Choosing moments to bound the energy of a triangular bipyramid in the Hubbard model

The five sites have one orbital each, and the nine bonds are 1–2–3–4, 1–3, 1–4, 1–5, 2–4, 2–5 and 3–5. The Hamiltonian is H = −t Σ hᵢⱼ + Σ εᵢnᵢ + U Σ nᵢ↑nᵢ↓, where hᵢⱼ = Σσ (c†ᵢσ cⱼσ + h.c.) hops along a bond. Here t = −1 and U = 8, so energies are in units of |t|. The site energy εᵢ is 1 on sites 1, 2 and 3, and 0 elsewhere.

E₀ is the lowest energy of this finite lattice model with five electrons. Which of 11 families of constraints raise a lower bound on it most cheaply?

Bounds are rounded outwards (lower ones down, upper ones up). Unless stated otherwise, gaps and percentages come from the printed numbers.

The one-electron levels are −1.372, 0 (three times) and 4.372, so five free electrons leave an open shell, with three in the three orbitals at 0, at a total of −2.74. With the interaction, the best determinant found gives E₀ ≤ 1.4326, and a numerical eigenvector of spin 1/2 over 100 determinants gives E₀ ≤ 1.1059. Their difference, 0.3267, serves as the correlation energy.

A ground state chosen with total Sᶻ = ½ makes the matrix ⟨A†B⟩ positive semidefinite for A, B in any list of operators, and has ⟨A†(Σnᵢ − 5)⟩ = ⟨A†(Sᶻ − ½)⟩ = 0, so the least ⟨H⟩ under these conditions is a lower bound. The first list has 1, cᵢσ, nᵢ, nᵢ↑nᵢ↓, cᵢ↑cᵢ↓, the spins Sᵢ and their adjoints. Averaging over the 12 permutations of the sites that preserve H leaves 39 unknown moments, and the bound is −2.7446, which up to rounding is no better than dropping the interaction. No state has the optimal moments found. They make site 1 empty, single and double with probabilities p₀ = 0.000, p₁ = 1.000 and p₂ = 0.000, for which Cauchy–Schwarz limits √(⟨h₁₂⟩² + ⟨h₁₃⟩² + ⟨h₁₄⟩² + ⟨h₁₅⟩²) to √(8p₁)(√p₀ + √p₂) = 0.00, yet they have √(0.522² + 0.522² + 0.696² + 0.696²) = 1.23.

At site 4 the equations of motion are
  [c₄↑, H] = c₁↑ + c₂↑ + c₃↑ + 8n₄↓c₄↑,
  [n₄↓c₄↑, H] = 8n₄↓c₄↑ + (n₄↓c₁↑ − S⁻₄c₁↓ + c†₁↓c₄↑c₄↓) + (n₄↓c₂↑ − S⁻₄c₂↓ + c†₂↓c₄↑c₄↓) + (n₄↓c₃↑ − S⁻₄c₃↓ + c†₃↓c₄↑c₄↓).
They suggest some of these 11 candidates, each taken together with adjoints, spin-rotated images and i ↔ j:
- Hubbard operators: nᵢ↓cᵢ↑ on the 5 sites
- singlet pairs: cᵢ↑cⱼ↓ − cᵢ↓cⱼ↑ on the 9 bonds
- triplet pairs: cᵢ↑cⱼ↑ on the 9 bonds
- spin-dressed electrons: Sᶻᵢcⱼ↑ + S⁻ᵢcⱼ↓ on the 9 bonds
- charge-dressed electrons: nᵢcⱼ↑ on the 9 bonds
- pair-dressed holes: c†ⱼ↓cᵢ↑cᵢ↓ on the 9 bonds
- spin-3/2 operators: S⁺ᵢcⱼ↓ on the 9 bonds
- exchange operators: Sᵢ·Sⱼ on the 9 bonds
- distant pair dressings: c†ₖ↓cᵢ↑cᵢ↓ on the one pair i, k two bonds apart
- distant hops: c†ᵢσ cₖσ′ on the one pair i, k two bonds apart
- two-site density matrices: ρ ⪰ 0 on the 9 bonds

Each round tries every candidate left. The table gives the share of the remaining gap that it closes, and in brackets the moments that it adds. Of those that close at least 2% and a third of the round's largest share, the best per added moment is kept. A row ends when its family is kept. We stop after six rounds. Figures for sets whose bounds aren't printed use unrounded values.

candidate | round 1 | round 2 | round 3 | round 4 | round 5 | round 6
Hubbard operators | 74% (14)
singlet pairs | 63% (13) | 18% (10) | 0.1% (10) | 0% (10) | 0% (9) | 0% (9)
triplet pairs | 1% (20) | 0% (17) | 0% (17) | 0.2% (17) | 0% (14) | 0% (11)
spin-dressed electrons | 0% (58) | 88% (56) | 78% (56)
charge-dressed electrons | 66% (55) | 21% (49) | 6% (49) | 30% (59) | 31% (57) | 60% (66)
pair-dressed holes | 36% (47) | 10% (53) | 11% (53) | 37% (60) | 39% (58) | 49% (62)
spin-3/2 operators | 0% (84) | 4% (83) | 5% (83) | 64% (45) | 49% (44)
exchange operators | 0% (15) | 0% (15) | 0% (15) | 2% (9) | 7% (11) | 5% (8)
distant pair dressings | 10% (4) | 1% (4) | 5% (4) | 30% (10) | 12% (10) | 22% (11)
distant hops | 9% (9) | 0% (7) | 9% (7) | 48% (3)
two-site density matrices | 48% (10) | 46% (0)

round | added | moments | largest block | seconds for the kept set | E₀ ≥ | gap/correlation energy
1 | Hubbard operators | 53 | 8 | 0.05 | 0.1168 | 303%
2 | two-site density matrices | 53 | 8 | 0.07 | 0.5686 | 164%
3 | spin-dressed electrons | 109 | 13 | 0.1 | 0.9893 | 36%
4 | distant hops | 112 | 13 | 0.1 | 1.0455 | 18%
5 | spin-3/2 operators | 156 | 20 | 0.9 | 1.0749 | 9.5%
6 | distant pair dressings | 167 | 21 | 1 | 1.0818 | 7.4%

The spin-dressed electrons work together with the Hubbard operators: they raise the bound by under 0.001 in round 1, but by 0.870 in round 2. Once the Hubbard operators are in, the gain from charge-dressed electrons falls from 2.560 to 0.206. Leaving one family out of the final set multiplies its gap by 24 (Hubbard operators), 1.04 (two-site density matrices), 19 (spin-dressed electrons), 1.12 (distant hops), 2.2 (spin-3/2 operators) and 1.29 (distant pair dressings).

Here are some uncertified moments of the optima found, beside the symmetry-averaged trial state's. Some spin correlations are left out.

moment | round 1 | round 2 | round 6 | trial state
⟨n₁⟩ | 0.988 | 0.991 | 0.968 | 0.964
⟨n₄⟩ | 1.018 | 1.014 | 1.049 | 1.054
⟨n₁↑n₁↓⟩ | 0.036 | 0.041 | 0.021 | 0.017
⟨n₄↑n₄↓⟩ | 0.049 | 0.044 | 0.073 | 0.078
⟨h₁₂⟩ | −0.463 | −0.309 | −0.125 | −0.072
⟨h₁₄⟩ | −0.518 | −0.528 | −0.519 | −0.536
⟨S₁·S₂⟩ | – | – | 0.157 | 0.216
⟨S₁·S₄⟩ | – | – | −0.329 | −0.366

The mean occupations per one-electron orbital, each rounded on its own, are:

level | round 1 | round 2 | round 6 | trial state
−1.372 | 1.539 | 1.618 | 1.610 | 1.616
0.000 | 1.110 | 1.044 | 1.006 | 1.000
4.372 | 0.132 | 0.251 | 0.371 | 0.384

With the multipliers checked in interval arithmetic, the families kept give 1.0818 ≤ E₀ ≤ 1.1059. For other values of U, here is the bracket with the first list and Hubbard operators, and the share of it that one more family closes.

U | −8 | −2 | 1 | 2 | 4 | 16
E₀ ≤ | −17.540 | −6.212 | −1.947 | −1.250 | −0.152 | 2.010
E₀ ≥ | −17.902 | −6.446 | −2.184 | −1.688 | −0.923 | 1.240
singlet pairs | 0% | 0% | 0% | 0.4% | 9% | 19%
triplet pairs | 0% | 0% | 0% | 0% | 0% | 0%
spin-dressed electrons | 29% | 34% | 79% | 79% | 82% | 92%
charge-dressed electrons | 67% | 67% | 22% | 22% | 24% | 15%
pair-dressed holes | 74% | 66% | 7% | 7% | 11% | 7%
spin-3/2 operators | 53% | 54% | 1% | 0.1% | 1% | 5%
exchange operators | 0% | 0% | 0% | 0% | 0% | 0%
distant pair dressings | 24% | 21% | 11% | 8% | 3% | 0.1%
distant hops | 8% | 6% | 0.4% | 0% | 0% | 0%
two-site density matrices | 60% | 56% | 33% | 35% | 41% | 47%